Bound states of a waveguide junction with three leads

· ↑ · · · ·
· A B C · ·
· D E F G ·
H I J K L →
M N · · ↓ ·
O · · · · ·

The lettered columns are 2, 1, 2, 1 and 1 wide, and the rows, from the top, 1, 2, 2, 1 and 2 high. Each arrow continues its row or column to infinity. With hard walls, bound the eigenvalues λₙ of −∇² below the continuum.

Bounds are rounded outwards (lower ones down, upper ones up). Gaps and binding energies come from the printed numbers.

The leads are 1 and 2 wide, so the continuum's edge is π²/4 = 2.467401. Hersch's method gives each shared border its own number p, and adds p∫ψ² over that border to the energy on one side and −p∫ψ² on the other, which changes nothing in total. Each piece then separates into intervals with these Robin coefficients at their ends (∞ at walls), and λ₁ is at least the lowest piece's level. The table gives each interval's two coefficients and its ground state, with rounded constants and coordinates measured within the piece, and adds up the exact levels, each rounded down.

piece | x ends: ground state | y ends: ground state | level ≥
A | (∞, −0.75): sin(0.845x) | (−0.74, 3.02): sin(0.160(1−y) + 0.053) | 0.713 + 0.025 = 0.738
B | (0.75, 0.34): cos(0.661x − 0.85) | (−0.9, ∞): sin(0.542(1−y)) | 0.437 + 0.294 = 0.731
C | (−0.34, ∞): sin(1.32(1−x)) | (−1.31, ∞): sinh(0.995(1−y)) | 1.738 − 0.990 = 0.748
D | (∞, −0.74): sin(0.861x) | (−0.3, 0.74): sinh(0.0393(2−y) + 0.053) | 0.740 − 0.002 = 0.738
E | (0.74, 0.26): cos(0.629x − 0.87) | (0.09, 0.9): sin(0.577(2−y) + 0.57) | 0.395 + 0.333 = 0.728
F | (−0.26, 0.91): sin(0.582(1−x) + 0.57) | (0.09, 1.31): sin(0.632(2−y) + 0.45) | 0.338 + 0.398 = 0.736
G | (−0.91, ∞): sin(0.515(1−x)) | (−0.13, ∞): sin(0.693(2−y)) | 0.265 + 0.479 = 0.744
H | (∞, −0.72): sinh(0.600x) | (0.6, ∞): sin(1.05(2−y)) | −0.361 + 1.093 = 0.732
I | (0.72, −0.29): sin(0.439x + 0.55) | (1.41, 0.3): sin(0.738y + 0.48) | 0.193 + 0.544 = 0.737
J | (0.29, 0.16): cos(0.454x − 0.57) | (∞, −0.09): sin(0.724y) | 0.205 + 0.523 = 0.728
K | (−0.16, 0.47): cos(0.461x + 0.33) | (∞, −0.09): sin(0.724y) | 0.212 + 0.523 = 0.735
L | (−0.47, 1.32): sin(0.422(1−x) + 0.31) | (3.02, 0.13): sin(0.750y + 0.24) | 0.178 + 0.561 = 0.739
M | (∞, 0.19): sin(0.891x) | (1.33, −0.6): sinh(0.234y + 0.18) | 0.792 − 0.055 = 0.737
N | (−0.19, ∞): sin(1.44(1−x)) | (∞, −1.41): sinh(1.16y) | 2.072 − 1.336 = 0.736
O | (∞, ∞): sin(πx/2) | (∞, −1.33): sinh(1.32y) | 2.467 − 1.733 = 0.734

The leads at A and L, with p = −3.02, have π² − 3.02² ≥ 0.749 and the lead at L, with p = −1.32, has π²/4 − 1.32² ≥ 0.725. So λ₁ ≥ 0.725.

Cutting off a lead 1.5 widths down with a Robin wall of coefficient κ leaves a tail that costs at least its threshold minus κ². So λₙ is at least the smaller of that and the cut region's n-th level, which finite elements bound by Lehmann–Goerisch. The same functions, with tails that decay at the rate κ, give upper bounds. Binding is the edge minus the upper bound.

n | widest lead's κ | lower | upper | binding/edge | gap/binding
1 | 1.3 | 0.776777 | 0.776781 | 68.5% | 0.00024%
2 | 0.9427 | 1.57845 | 1.57851 | 36.0% | 0.0067%
3 | 0.8084 | 1.81361 | 1.81365 | 26.5% | 0.0061%
4 | 0.503 | 2.21427 | 2.21430 | 10.3% | 0.012%

Neumann cuts at the arrows' tails (Robin ones in narrower leads) leave level 5 at or above 2.684, so exactly four levels lie below the edge. The maps give the trial probabilities in percent (uncertified), with the sign of ψ, or ± where both signs matter.

n = 1, with under 1% in the leads:
 · <1  3 <1  ·
 ·  3 39 13  2
 1  4 23  9  3
<1 <1  ·  ·  ·
<1  ·  ·  ·  ·

n = 2, with 1% in the leads:
  ·  <1  <1  <1   ·
  ·  +1  ±4  −6  −2
+29 +24  +9  −4  −3
+12  +3   ·   ·   ·
 +2   ·   ·   ·   ·

n = 3, with 5% in the leads:
  ·  +1  +7  +1   ·
  ·  +6 +29  ±4  −2
 −3  ±1  −6 −18 −15
 −2  <1   ·   ·   ·
 <1   ·   ·   ·   ·

n = 4, with under 1% in the leads:
  ·  <1  −4  −1   ·
  ·  +2 ±14 −12  −3
−14  ±4 +26  ±1  −1
−13  −1   ·   ·   ·
 −4   ·   ·   ·   ·